The equation of state of the t–J model on a two-dimensional net with four-rings, 10-rings and three sites per cell

Spin-½ electrons move on an infinite two-dimensional lattice with sites A, B and C in each cell, and the operators c are projected so that no site is doubly occupied. Each cell's bonds, with the far end's cell offset in brackets, are of four types:
  α: A–B
  β: B–C
  γ: A–A(0,1)
  δ: B–C(1,1), C–B(1,1)
Coordination numbers are 3 for A and C, and 4 for B.

  H = Σ_bonds [−t T_ij + J(S_i·S_j − (1/4) n_i n_j)],

with T_ij = Σ_σ (c†_iσ c_jσ + h.c.), n_i = n_i↑ + n_i↓ and S_i the spin at i. Here t = 1 and J = 0.4. Let e(n) be the ground-state energy per site at n electrons per site. What do bounds on it prove about the chemical potential, the charge gap at n = 2/3 and phase separation?

Bounds are rounded outwards (lower ones down, upper ones up), the lines' intercepts down and trial values Φ up. Percentages come from the printed numbers.

Lower bounds come from Anderson's argument. In a symmetry-averaged state equivalent terms have equal means, so one cell of H − μ Σ n_i has the same mean as any cluster operator h with the same total coefficient for each type of term. That mean is at least the lowest level of h over all particle numbers. The coefficients are optimized on the sites A00 B00 C00 A01 C11, and then on B00 C00 A10 A11 B11 C11 A12 B22 C22 B33, there with T_ij and S_i·S_j allowed on further pairs, in 11 s a point. Sites are named by position, so B10 is site B of cell (1,0). Upper bounds are from mean-field states or strips in matrix-product states of bond dimension up to 64. The gap between the two is given relative to the energy that the upper bound gains over uncorrelated sites, filled at random.

At n = 2/3, with sites numbered from 1 as listed, the coefficients on five sites, at μ = 1.18, round to
  h = −T_12 − T_23 − T_14 − 2 T_25 + 0.4 S_1·S_2 + 0.4 S_2·S_3 + 0.4 S_1·S_4 + 0.8 S_2·S_5 − 0.1 n_1 n_2 − 0.1 n_2 n_3 − 0.1 n_1 n_4 − 0.2 n_2 n_5 − 0.69 n_1 − 0.49 n_4 − 1.18 n_2 − 0.29 n_3 − 0.89 n_5.
With 0, 1, 2, … electrons the lowest levels are about 0.00, −3.46, −5.17, −5.815, −5.814, −5.02. The proved minimum gives e ≥ [−5.8146 + 1.18 × 2]/3 ≥ −1.152.

The table's other lower bounds, including all those on 10 sites, come from separate certificates that are not shown. Unless stated otherwise, what follows uses the better lower bound in each row. Each certificate holds at every density, as a line of slope μ below e(n).
n | lower bound, 5 sites | lower bound, 10 sites | upper bound | uncorrelated sites | gap | the better bound's line
1/6 | −0.564 | −0.529 | −0.455 | −0.005 | 16% | −0.06 − 2.819n
1/3 | −0.997 | −0.857 | −0.704 | −0.019 | 22% | −0.423 − 1.302n
1/2 | −1.212 | −0.989 | −0.817 | −0.042 | 22% | −0.811 − 0.356n
2/3 | −1.152 | −0.950 | −0.772 | −0.074 | 26% | −1.48 + 0.795n
5/6 | −0.883 | −0.731 | −0.605 | −0.116 | 26% | −2.172 + 1.729n
Exactly, e(0) = 0.

Since e is convex, its slopes on either side of n lie between those of any chords to a lower and a higher density. The best chords give:
  n = 1/6: μ ≥ (−0.529 − 0)/(1/6) ≥ −3.18 and μ ≤ (−0.704 + 0.529)/(1/6) ≤ −1.05
  n = 1/3: μ ≥ (−0.857 + 0.455)/(1/6) ≥ −2.42 and μ ≤ (−0.817 + 0.857)/(1/6) ≤ 0.24
  n = 1/2: μ ≥ (−0.989 + 0.455)/(1/3) ≥ −1.61 and μ ≤ (−0.605 + 0.989)/(1/3) ≤ 1.16
  n = 2/3: μ ≥ (−0.950 + 0.704)/(1/3) ≥ −0.74 and μ ≤ (−0.605 + 0.950)/(1/6) ≤ 2.07
  n = 5/6: μ ≥ (−0.731 + 0.817)/(1/3) ≥ 0.25
The charge gap at n = 2/3, the jump of the slope, is at most 2.07 + 0.74 = 2.81. Chords cannot show that it is positive.

If two densities coexist, e is linear between them. That rules out these pairs, and any that enclose them:
  0 and 1/3: mixed with weights 1/2 and 1/2, they have energy at least −0.429, but e(1/6) ≤ −0.455;
  1/6 and 2/3: mixed with weights 2/3 and 1/3, they have energy at least −0.670, but e(1/3) ≤ −0.704;
  1/3 and 5/6: mixed with weights 2/3 and 1/3, they have energy at least −0.815, but e(1/2) ≤ −0.817.

At a given μ the density minimizes e − μn. A line a + sn and a trial value Φ of e − μn then require a + (s − μ)n ≤ Φ.
  At μ = −2 the state with n = 1/6 reaches −0.121, so n ≥ (−0.121 + 0.060)/(−2.819 + 2) ≥ 0.07 and n ≤ (−0.121 + 0.811)/(−0.356 + 2) ≤ 0.42.
  At μ = −1 the state with n = 1/3 reaches −0.370, so n ≥ (−0.370 + 0.060)/(−2.819 + 1) ≥ 0.17 and n ≤ (−0.370 + 1.480)/(0.795 + 1) ≤ 0.62.
  At μ = 0 the state with n = 1/2 reaches −0.817, so n ≥ (−0.817 + 0.423)/(−1.302) ≥ 0.30 and n ≤ (−0.817 + 2.172)/1.729 ≤ 0.79.
  At μ = 1 the state with n = 2/3 reaches −1.438, so n ≥ (−1.438 + 0.811)/(−0.356 − 1) ≥ 0.46.